17 strictly correlated electrons in a harmonic dot

In the continuous plane, 17 electrons have the angle-averaged density ρ of oscillator orbitals of unit length, with four internal states. By radial nodes and angular momentum, the occupations are 4 in (0, 0), 8 in (0, 1), 4 in (1, 0) and 1 in (0, 2). Pairs at distance d repel with w = 1/d. V is the least mean repulsion of any plan, a joint distribution of the 17 positions with density ρ.

Bounds on V and on integrals are rounded outwards (lower ones down, upper ones up), and percentages come from the printed numbers unless stated otherwise. The tangent's constant term is rounded down.

For a closed-form bound, project each position stereographically to a unit vector X in three dimensions, with r = 1.1 on the equator. Then 1/d = cc′/|X − X′| for c² = 2.2/(1.21 + r²). By its tangent in |X − X′|² near 1.45², 1/|X − X′| is at least 0.7064 + 0.328 X·X′. The pair sums are squares of Σc and ΣcX less self-terms, and a mean square is at least the squared mean. With ∫ρc ≥ 15.35, ∫ρc² ≤ 14.71 and |∫ρcX| ≥ 0.96, this gives V ≥ ½[0.7064(15.35² − 14.71) + 0.328(0.96² − 14.71)] ≥ 75.7.

Upper bounds. The mean number N(r) within r is 1, 2, … at r = 0.365, 0.532, 0.671, 0.797, 0.914, 1.02, 1.13, 1.23, 1.33, 1.43, 1.53, 1.64, 1.76, 1.89, 2.05, 2.29. Cut ρ into 1700 thin annuli of equal weight, deal them into 100 equally likely configurations, optimize each one's angles and rotate it at random. Placing electrons at N(r) = t, 1 + t, 2 + t, … for 0 < t < 1 gives V ≤ 88.060, the zigzag t, 2 − t, 2 + t, 4 − t, 4 + t, … gives 87.959, and annealing the deal gives 87.864 (8 s).

Lower bounds. Suppose w ≥ g = u(r) + u(r′) + Σ_{l≤L} K_l(r, r′) cos lθ at all radii and mutual angles θ, where each kernel K_l is positive semidefinite. Summed over all pairs and self-pairs, its term is a sum of squared multipole moments, which average at least those of ρ (zero for l > 0). So V ≥ 16∫ρu + ½∬ρρK₀ − ½Σ∫ρK_l(r, r). A semidefinite program finds g in 20 radial splines, and interval arithmetic checks it everywhere, lowering it slightly where needed. Gaps to the best plan are relative to its repulsion:
L | unknowns | V ≥ | gap | time | g at r = r′ = 1.3
0 | 210 | 59.803 | 32% | 5 s | 0.385
1 | 420 | 76.656 | 13% | 7 s | 0.543 + 0.238 cos θ
2 | 630 | 83.065 | 5.5% | 6 s | 0.636 + 0.372 cos θ + 0.121 cos 2θ
3 | 840 | 85.831 | 2.3% | 7 s | 0.698 + 0.467 cos θ + 0.195 cos 2θ + 0.068 cos 3θ
4 | 1050 | 87.033 | 0.95% | 11 s | 0.743 + 0.539 cos θ + 0.255 cos 2θ + 0.115 cos 3θ + 0.039 cos 4θ
6 | 1470 | 87.734 | 0.15% | 16 s | 0.793 + 0.619 cos θ + 0.322 cos 2θ + 0.169 cos 3θ + 0.082 cos 4θ + 0.035 cos 5θ + 0.011 cos 6θ
8 | 1890 | 87.782 | 0.093% | 23 s | 0.803 + 0.637 cos θ + 0.337 cos 2θ + 0.182 cos 3θ + 0.093 cos 4θ + 0.043 cos 5θ + 0.017 cos 6θ + 0.004 cos 7θ
12 | 2730 | 87.785 | 0.090% | 39 s | 0.803 + 0.636 cos θ + 0.336 cos 2θ + 0.181 cos 3θ + 0.093 cos 4θ + 0.043 cos 5θ + 0.017 cos 6θ + 0.005 cos 7θ
Terms of g under 0.0005 in size are left out.

So 87.785 ≤ V ≤ 87.864. What follows is uncertified. In the best plan, multipole fluctuations account for 4% of the unrounded gap (l = 0), 5% (l = 1), 5% (l = 2), 8% (l = 3), 4% (l = 4) and 3% (l = 6). The rest is any other l, w − g on the plan's pairs, and discretization.

The bound's derivative approximates the Kantorovich potential v = δV/δρ; a trap −v would balance the repulsion. The last three columns are averages over the best plan, for an electron at r and for the count within r:
r | N(r) | ρ | v − v(2.7) | r² × outward force | distance to nearest neighbour | count's variance
0.16 | 0.20 | 2.5 | 9.21 | 0.03 | 0.66 | 0.2
0.28 | 0.60 | 2.4 | 9.01 | 0.15 | 0.68 | 0.2
0.58 | 2.33 | 1.9 | 8.19 | 1.14 | 0.69 | 0.3
0.81 | 4.11 | 1.6 | 7.32 | 2.64 | 0.75 | 0.5
1 | 5.78 | 1.5 | 6.52 | 4.39 | 0.78 | 0.5
1.2 | 7.69 | 1.3 | 5.62 | 6.75 | 0.77 | 0.9
1.4 | 9.69 | 1.1 | 4.67 | 9.31 | 0.88 | 0.4
1.5 | 10.67 | 1.0 | 4.20 | 10.67 | 0.90 | 0.9
1.7 | 12.52 | 0.81 | 3.29 | 12.71 | 0.94 | 1.0
2 | 14.71 | 0.47 | 2.06 | 14.90 | 1.1 | 0.8
2.4 | 16.31 | 0.16 | 0.760 | 16.18 | 1.3 | 0.4
2.7 | 16.78 | 0.054 | 0 | 16.63 | 1.5 | 0.2

How closely the rounded series for g follow w at r = r′ = 1.3 (rounded and not yet lowered, they can slightly exceed it):
θ | w | L = 1 | L = 2 | L = 4 | L = 12
15° | 2.947 | 0.773 | 1.100 | 1.585 | 1.893
30° | 1.486 | 0.749 | 1.019 | 1.318 | 1.417
45° | 1.005 | 0.711 | 0.899 | 1.004 | 1.005
60° | 0.769 | 0.662 | 0.762 | 0.751 | 0.767
75° | 0.632 | 0.605 | 0.627 | 0.600 | 0.632
90° | 0.544 | 0.543 | 0.515 | 0.527 | 0.543
105° | 0.485 | 0.481 | 0.435 | 0.483 | 0.485
120° | 0.444 | 0.424 | 0.390 | 0.442 | 0.445
150° | 0.398 | 0.337 | 0.374 | 0.384 | 0.398
180° | 0.385 | 0.305 | 0.385 | 0.383 | 0.384

Each program's dual is a relaxed pair distribution. In any plan 17 + 2⟨Σ_{i<j} cos lθ⟩ is a mean square, but these distributions need to keep it nonnegative only for l ≤ L:
l | L = 1 | L = 2 | L = 4 | L = 12 | plan
1 | 0.1 | 0.2 | 0.1 | 0.1 | 0.05
2 | −246 | 0.3 | 1.3 | 1.3 | 1.5
3 | 63 | −230 | 0.5 | 2.6 | 2.2
4 | 264 | 79 | 6 | 1.0 | 1.3
5 | −56 | 38 | −179 | 9 | 10
6 | −203 | 224 | 97 | 15 | 12